Glauber dynamics of the Ising antiferromagnet in a field on the honeycomb lattice with a site on every edge

Every site of the honeycomb lattice with a site on every edge (each corner site has 3 neighbours; each edge site has 2 neighbours) has a spin + or −. A configuration's weight has a factor 2/5 per bond with equal spins and 3 per +. At rate 1 each site is redrawn given the rest. Bound the generator's least nonzero decay rate Δ, for all large periodic systems whose sides are multiples of 6 cells.

All bounds and ranges are rounded outwards (lower limits down, upper ones up). The percentage width comes from the printed bounds.

Dobrushin's bound. A one-site difference between two coupled copies heals at rate 1. It spreads to a neighbour no faster than its influence, the total variation by which it changes that neighbour's law. So Δ ≥ 1 − Σ influence. Throughout, outside neighbours are treated as independent, even if shared or adjacent, which only adds cases. A site's law, as one neighbour (the partner) changes, with one row for each value of its odds:
other neighbours | odds +:− without the partner | P(+) if the partner is +, − | influence
corner site:
++ | 12:25 | 24/149, 6/11 | 630/1639
+− | 3:1 | 6/11, 15/17 | 63/187
−− | 75:4 | 15/17, 375/383 | 630/6511
edge site:
+ | 6:5 | 12/37, 3/4 | 63/148
− | 15:2 | 3/4, 75/79 | 63/316
With the largest influences rounded up, weighting corner and edge sites 58:45 multiplies each term by the neighbour's weight over the site's, and 1 − max((135/58)·63/148, (116/45)·0.3844) gives Δ ≥ 0.00910.

Pairs. Minus the generator is a sum H of projectors hₓ = 1 − (conditional average over site x), which commute unless adjacent, so H² ≥ H + Σ{h,h′} over bonds. Also {h,h′} ≥ −c(th + h′/t) for any t > 0, with c the two sites' maximal correlation given the rest. The largest distinct values:
their odds without each other | joint weights | c²
12:25, 6:5 | [[72,150], [375,125]] | 47250²/(222·500·447·275) = 19845/121286
12:25, 15:2 | [[72,24], [375,20]] | 7560²/(96·395·447·44) = 19845/258962
3:1, 6:5 | [[36,75], [30,10]] | 1890²/(111·40·66·85) = 3969/27676
3:1, 15:2 | [[90,30], [75,4]] | 1890²/(120·79·165·34) = 3969/59092
75:4, 6:5 | [[180,375], [24,8]] | 7560²/(555·32·204·383) = 19845/481814
75:4, 15:2 | [[1125,375], [150,8]] | 47250²/(1500·158·1275·383) = 19845/1028738
So c ≤ 0.4046. Then weighting corner and edge sites 49:40 multiplies each term by the neighbour's weight over the site's, and 1 − max((120/49)·0.4046, (49/20)·0.4046) gives Δ ≥ 0.00873.

The coefficient of h may depend on the other sites, which h leaves alone. An exact check shows {h,h′} + ah + a′h′ ≥ 0 with these a, listed by the site's odds without its partner, for partner +, −:
corner site: 12:25 → 0.281, 0.311; 3:1 → 0.266, 0.383; 75:4 → 0.077, 0.281
edge site: 6:5 → 0.421, 0.625; 15:2 → 0.216, 0.421
Over its bonds, a site's a add up to 3·0.281 = 0.843 amid +++ (corner); 0.311 + 2·0.266 = 0.843 amid ++− (corner); 2·0.383 + 0.077 = 0.843 amid +−− (corner); 3·0.281 = 0.843 amid −−− (corner); 2·0.421 = 0.842 amid ++ (edge); 0.625 + 0.216 = 0.841 amid +− (edge); 2·0.421 = 0.842 amid −− (edge). The largest possible sum is 0.843, so Δ ≥ 0.157.

Clusters. A semidefinite program shares the products in H² among the bonds and the connected sets of k sites, so that each set's Σb{h,h′} + Σah is ≥ 0 for every boundary. Then Δ ≥ 1 − Σa, summed over the sets that contain a site.
k | shapes | boundary cases | Δ ≥ (each a constant) | Δ ≥ (each a depends on the neighbours) | unknowns in the latter | seconds
2 | 1 | 6 | 0.00917 | 0.159 | 10 | 0.02
3 | 2 | 18 | 0.157 | 0.193 | 33 | 0.06
4 | 2 | 22 | 0.176 | 0.204 | 48 | 0.2
5 | 3 | 37 | 0.190 | 0.210 | 80 | 2
Without the positive products of non-neighbours, k = 5 gives 0.180.

Upper bound. Δ ≤ ⟨H²⟩/⟨H⟩ for any test function. Take Σεₓuₓ, with u = 1, −1 on +, − and ε alternating in sign, of size 4:3 on corner and edge sites. With dₓ = hₓuₓ, the ratio is 1 + 2Σ_bonds Re(ε*ε′)⟨dd′⟩/Σ_sites |ε|²⟨d²⟩. Each average lies between its extremes over all boundary conditions of a surrounding patch:
patch | ⟨d²⟩ corner | ⟨d²⟩ edge | ⟨dd′⟩ | Δ ≤
5 sites (0.01 s) | 0.526 to 0.685 | 0.453 to 0.817 | 0.152 to 0.28 | 0.503
10 sites (0.02 s) | 0.582 to 0.656 | 0.541 to 0.715 | 0.167 to 0.223 | 0.404
14 sites (0.04 s) | 0.618 to 0.653 | 0.565 to 0.693 | 0.179 to 0.22 | 0.350
20 sites (1 s) | 0.623 to 0.649 | 0.582 to 0.65 | 0.186 to 0.206 | 0.302
Per cell, the last is 1 + (−144·0.186)/(32·0.649 + 27·0.65). So 0.210 ≤ Δ ≤ 0.302, a width of 30% of the upper bound.